13 repelling beads joined by 18 springs

Classical beads a to m move in three dimensions. Each of the springs ab, ah, bc, bm, cd, cl, de, di, ef, fg, fm, gh, gl, hi, ij, jk, jm, kl has the energy r²/2, and each of the 78 pairs of beads adds 1/r, r being their distance. Springs can cross. Enclose the lowest energy E₀.

Bounds are rounded outwards (lower ones down, upper ones up), the best c down, and energies in other dimensions up. Unless stated otherwise, gaps come from the printed bounds, and shares of the gap are rounded so that they add up.

For any w > 0, 1/r ≥ m(w) − wr²/2 with m = (3/2)w^(1/3), and equality at w = 1/r³. Giving each pair a weight w leaves Σ m(w) plus a quadratic form in the positions, with the matrix Ω = L − L(w), where L is the springs' graph Laplacian and L(w) that of the weights. So Ω ⪰ 0 proves E₀ ≥ Σ m(w).

Equal weights. The degrees are 2, 3, 3, 3, 2, 3, 3, 3, 3, 3, 2, 3, 3, and det(λ − L) = λ(λ − 1)²(λ − 4)²(λ² − 6λ + 7)³(λ² − 8λ + 13). Its lowest nonzero root, 1, must cover the eigenvalue 13w of L(w), so w = 0.07692 (rounded down) and E₀ ≥ 49.75.

Paths. There are 18, 33, 24, 3 pairs at graph distances D = 1, 2, 3, 4. Try w = c/D³. By Cauchy–Schwarz a pair's r² is at most D times the sum of r² along a shortest path, so it loads each spring there by c/D², shared equally among such paths. The loads, divided by c, are
bc bm cd cl di fg fm gh gl hi ij jm: 1 + 4/4 + (13/3)/9 + (1/2)/16 = 2.5127
ab ah de ef jk kl: 1 + 3/4 + (10/3)/9 + 1/16 = 2.1829
Loads up to 1 keep Ω ⪰ 0, so c ≈ 0.3980. The unrounded c gives m ≈ 1.10334, 0.55167, 0.36778, 0.27583 and E₀ ≥ 47.71. Testing Ω directly allows c = 0.5502, for 53.15.

Free weights. E is convex in the Gram matrix of the beads, so its minimum in 12 dimensions is easy to find, and its unrounded distances give the best w, here rounded down.
pairs | D | r | w | m | r in 3D
ab ah de ef jk kl | 1 | 1.370 | 0.388 | 1.0940 | 1.24–1.51
bc bm cd cl di fg fm gh gl hi ij jm | 1 | 1.484 | 0.305 | 1.0097 | 1.03–1.87
ac ag ai am ce ck eg ei em gk ik km | 2 | 2.367 | 0.0753 | 0.6334 | 1.65–2.98
bd bf bj bl dh dj dl fh fj fl hj hl | 2 | 2.302 | 0.082 | 0.6517 | 1.68–2.90
bh df jl | 2 | 1.950 | 0.134 | 0.7676 | 1.54–2.32
cg ci cm gi gm im | 2 | 1.998 | 0.125 | 0.7500 | 1.25–2.52
ad af aj al be bk dk eh ej el fk hk | 3 | 2.889 | 0.0414 | 0.5189 | 2.22–3.61
bg bi cf ch cj dg dm fi gj hm il lm | 3 | 2.227 | 0.0905 | 0.6735 | 1.44–2.91
ae ak ek | 4 | 3.510 | 0.0231 | 0.4272 | 3.53–3.98
Ω has the diagonal 0.711, 1.276, 1.213, 1.276, 0.711, 1.276, 1.213, 1.276, 1.213, 1.276, 0.711, 1.276, 1.213, and exact elimination finds only the positive pivots 0.711, 0.749, 0.675, 0.721, 0.318, 0.434, 0.02, 0.01, 0.130, 0.04, 0.009, 0.003. So E₀ ≥ 56.49. Weights of 14 digits (0.01 s) give 56.53, and with the best of 150 descents in 3D,
56.53 ≤ E₀ ≤ 58.71.

Relative to the upper bound, the gap is 15% with equal weights, 19% with paths, 9.5% with the best c and 3.7% with free weights. The relaxed optimum spans 5 dimensions (numerically), with Σx² = 9.56, 9.56, 3.90, 3.90, 3.90 along its principal axes. The trial has Σx² = 13.9, 12.1, 6.65. Of the gap, from unrounded values, 9.3% is the quadratic form Ω, and the tangents lose 90.7%, led by the rows of bc (22.9%), bg (18.3%) and cg (15.5%). The best energies found in 1D (86.40) and in 2D (61.91) obey the same bound.